Random isotopes in a harmonic cross-linked ladder: the zero-point energy

Atoms of mass 1 on the infinite cross-linked ladder (two legs, with both diagonals in every square) have one displacement x each. A site has 2 leg bonds, 1 rung bond and 2 diagonal bonds. A bond costs ½K(x_i − x_j)², with K = 4 (leg), 1 (rung) and 4 (diagonal). Independently, with probability 2/3, each atom has its mass multiplied by 1/4.
Bound the quantum ground-state energy per atom, e, with ħ = 1.

Bounds and ranges, including those in percent, are rounded outwards (lower ends down, upper ends up). Gaps and other percentages come from the printed bounds.

Let ξ = 1 or 4 be the factor on an atom's inverse mass, so that ξ_k = ⟨ξᵏ⟩ = 3, 11, 43, 171. With D the force-constant matrix in mass-weighted coordinates, e = ½ tr √D per atom. This is 1.9609 to 1.9610 if every ξ = 1, and 3.9218 to 3.9220 if every ξ = 4. It is jointly concave in the ξ's and, as a trace norm, jointly convex in their square roots. By Jensen's inequality, the uniform crystal with ξ = 3 gives e ≤ 3.397, and that with ξ = 25/9 = ⟨√ξ⟩² gives e ≥ 3.268. The latter is also the energy of two pure domains, up to rounding.

At most μ₀ = 1 mode per atom can have ω > 0. The moments μ_k = tr Dᵏ per atom are sums over closed walks on the atoms. Staying has the weight 17/m, and stepping along a bond −K/m. Using one atom j times brings a factor ξ_j:
μ₁ = 17ξ₁ = 51
μ₂ = 289ξ₂ + 65ξ₁² = 3764
μ₃ = 4913ξ₃ + 3315ξ₁ξ₂ − 192ξ₁³ = 315470
μ₄ = 83521ξ₄ + 75140ξ₁ξ₃ + 38595ξ₂² − 6656ξ₁²ξ₂ + 5248ξ₁⁴ = 28411290

Now 2e sums ω over the modes, and μ_k sums ω²ᵏ. By Hölder's inequality, e ≤ ½√(μ₀μ₁) ≤ 3.5708 and e ≥ ½√(μ₁³/μ₂) ≥ 2.9682. Polynomials that are nonnegative for ω ≥ 0 and have no odd power beyond ω, summed over the modes, do better:
(ω − 4)²(ω − 9)²(ω² + 26ω + 205) = ω⁶ − 230ω⁴ + 26365ω² − 158184ω + 265680 ≥ 0, so 316368e ≤ 265680μ₀ + 26365μ₁ − 230μ₂ + μ₃, or e ≤ 3.3507.
ω(ω − 6)²(ω − 10)²(79ω³ + 2528ω² + 28804ω + 122880) = 79ω⁸ − 22388ω⁶ + 2328784ω⁴ − 132235200ω² + 442368000ω ≥ 0, so 884736000e ≥ 132235200μ₁ − 2328784μ₂ + 22388μ₃ − 79μ₄, or e ≥ 3.1610.

Such polynomials with n double roots need the moments up to μ_2n, and the best roots are Gauss nodes. The moments are exact, from an expansion in the fluctuations of ξ with the listed number of terms.
n | μ_2n/μ_(2n−1) | terms | e ≥ | e ≤ | gap/upper bound | seconds from n − 1 to n
2 | 90.1 | 362 | 3.165 | 3.347 | 5.4% | 0.004
3 | 98.8 | 1814 | 3.235 | 3.311 | 2.3% | 0.007
4 | 105 | 7020 | 3.252 | 3.298 | 1.4% | 0.02
5 | 109 | 26324 | 3.2605 | 3.2904 | 0.91% | 0.06
6 | 111 | 93700 | 3.2660 | 3.2864 | 0.62% | 0.2
8 | 114 | 1113616 | 3.2718 | 3.2834 | 0.35% | 4
9 | 115 | 3764096 | 3.2731 | 3.2825 | 0.29% | 16
In all, 3.2731 ≤ e ≤ 3.2825.

The random mixture lies 0.1% to 0.5% above two pure domains, so zero-point motion strictly favours demixing. At other probabilities, with n = 8 or the domains for the lower bound:
probability | μ₁ | μ₂ | e ≥ | e ≤ | excess over domains
0.1 | 22.1 | 832.35 | 2.1569 (domains) | 2.1649 | at most 0.37%
0.25 | 29.75 | 1571.8125 | 2.4513 | 2.4642 | 0.002% to 0.534%
0.5 | 42.5 | 2862.75 | 2.9451 | 2.9576 | 0.1% to 0.6%
0.75 | 55.25 | 4226.8125 | 3.4342 | 3.4452 | 0.07% to 0.40%
0.9 | 62.9 | 5080.35 | 3.7257 (domains) | 3.7341 | at most 0.23%